Model of an ion on its second red and first blue sidebands with a Stark term and a Kerr term: which of two sectors lies lower

A doublet (σz = ±1, σ₊ = σ₋† = |↑⟩⟨↓|) couples to an untruncated oscillator a. In units of a's quantum,
H = a†a + 0.25σz + 0.1σz a†a + 0.25a†²a² + 0.1(a²σ₊ + a†²σ₋) + 0.6(a†σ₊ + aσ₋).
E₁ is the lowest energy among the states that H connects to |0,↓⟩ (no quanta), and E₂ the same for |0,↑⟩. Enclose E₂ − E₁.

Bounds, which may include a small safety margin, are rounded outwards (lower ones down, upper ones up), and pivots are rounded down. Gaps come from the printed numbers.

First sector. a²σ₊ annihilates |0,↓⟩, and a†σ₊ and a†²σ₋ alternately generate |0,↓⟩, |1,↑⟩, |3,↓⟩, |4,↑⟩, |6,↓⟩, …. In this chain d(n) = ⟨n|H|n⟩ and β(n) = ⟨n−1|H|n⟩², counting sites from 0.
|3j,↓⟩: d(2j) = 3j − 0.25 − 0.1(3j) + 0.25(3j)(3j−1) = 2.25j² + 1.95j − 0.25, β(2j) = 0.01(3j)(3j−1).
|3j+1,↑⟩: d(2j+1) = (3j+1) + 0.25 + 0.1(3j+1) + 0.25(3j+1)(3j) = 2.25j² + 4.05j + 1.35, β(2j+1) = 0.36(3j+1).
Thus d = −0.25, 1.35, 3.95, 7.65, 12.65, 18.45, 25.85, 33.75, … and β = 0, 0.36, 0.06, 1.44, 0.3, 2.52, 0.72, 3.6, ….

Second sector. aσ₋ annihilates |0,↑⟩, and a†²σ₋ and a†σ₊ alternately generate |0,↑⟩, |2,↓⟩, |3,↑⟩, |5,↓⟩, |6,↑⟩, ….
|3j,↑⟩: d(2j) = 3j + 0.25 + 0.1(3j) + 0.25(3j)(3j−1) = 2.25j² + 2.55j + 0.25, β(2j) = 0.36(3j).
|3j+2,↓⟩: d(2j+1) = (3j+2) − 0.25 − 0.1(3j+2) + 0.25(3j+2)(3j+1) = 2.25j² + 4.95j + 2.05, β(2j+1) = 0.01(3j+2)(3j+1).
Thus d = 0.25, 2.05, 5.05, 9.25, 14.35, 20.95, 28.15, 37.15, … and β = 0, 0.02, 1.08, 0.2, 2.16, 0.56, 3.24, 1.1, ….

In the first sector, ψ = (50, −17, 1) has Σψ² = 2790 and Σdψ² = −625 + 390.15 + 3.95 = −230.9, and the links subtract 2(850√0.36 + 17√0.06) ≥ 1028.3, so ⟨H⟩ ≤ (−230.9 − 1028.3)/2790 ≤ −0.451. For any weight q > 0, a link can lower the energy by at most qψ(n)² + (β/q)ψ(n−1)², by a completed square. So H ≥ diag R, with R(n) = d(n) − q(n) − β(n+1)/q(n+1) and q(0) = 0. In the second sector, q(2j) = 1.25(3j) and q(2j+1) = 1.25(3j+2) give
R(2j) = 2.25j² + 2.55j + 0.25 − 1.25(3j) − 0.008(3j+1) = 2.25j² − 1.224j + 0.242,
R(2j+1) = 2.25j² + 4.95j + 2.05 − 1.25(3j+2) − 0.288 = 2.25j² + 1.2j − 0.738.
Beyond site 3, R(n) ≥ R(4) = 6.794 ≥ x = 0.236, so there the pivots of H − x, eliminated inwards by p(n) = d(n) − x − β(n+1)/p(n+1), are at least q(n). From q(4) = 7.5, rounding down:
p(3): 9.014 − 2.16/7.5 → 8.726
p(2): 4.814 − 0.2/8.726 → 4.791
p(1): 1.814 − 1.08/4.791 → 1.588
p(0): 0.014 − 0.02/1.588 → 0.001
All are positive, so E₂ ≥ 0.236 > −0.451 ≥ E₁.

Conversely, for E₂, ψ = (50, −4, 1) has Σψ² = 2517 and Σdψ² = 625 + 32.8 + 5.05 = 662.85, and the links subtract 2(200√0.02 + 4√1.08) ≥ 64.8, so ⟨H⟩ ≤ (662.85 − 64.8)/2517 ≤ 0.238. For E₁, q(2j) = 1.25(3j) and q(2j+1) = 2(3j+1) give
R(2j) = 2.25j² + 1.95j − 0.25 − 1.25(3j) − 0.18 = 2.25j² − 1.8j − 0.43,
R(2j+1) = 2.25j² + 4.05j + 1.35 − 2(3j+1) − 0.008(3j+2) = 2.25j² − 1.974j − 0.666.
Beyond site 3, R(n) ≥ R(5) = 4.386 ≥ x = −0.453, and from q(4) = 7.5:
p(3): 8.103 − 0.3/7.5 → 8.063
p(2): 4.403 − 1.44/8.063 → 4.224
p(1): 1.803 − 0.06/4.224 → 1.788
p(0): 0.203 − 0.36/1.788 → 0.001
Hence 0.687 ≤ E₂ − E₁ ≤ 0.238 + 0.453 = 0.691.

With more digits, and the two gaps' sum relative to the splitting of about 0.689:
last site kept | E₁ | E₂ | both gaps/splitting | decided | time
1 | [−0.4517, −0.4499] | [0.2368, 0.2390] | 0.0058 | yes | 5 ms
2 | [−0.451431, −0.451371] | [0.237395, 0.237407] | 1.0e-4 | yes | 7 ms
3 | [−0.45143000, −0.45142969] | [0.23739853, 0.23739881] | 8.6e-7 | yes | 7 ms
So 0.68882822 ≤ E₂ − E₁ ≤ 0.68882881 from the last row, against 0.5 without the coupling. The last row's upper states have ⟨a†a⟩ ≈ 0.102 and ⟨σz⟩ ≈ −0.797, against ⟨a†a⟩ ≈ 0.0169 and ⟨σz⟩ ≈ 0.984 (uncertified).

With the couplings scaled by λ:
λ | E₂ − E₁
0.25 | [0.513, 0.514]
0.5 | [0.551, 0.552]
0.75 | [0.611, 0.612]
1 | [0.688, 0.689]
1.25 | [0.778, 0.779]
1.5 | [0.875, 0.876]
2 | [1.07, 1.08]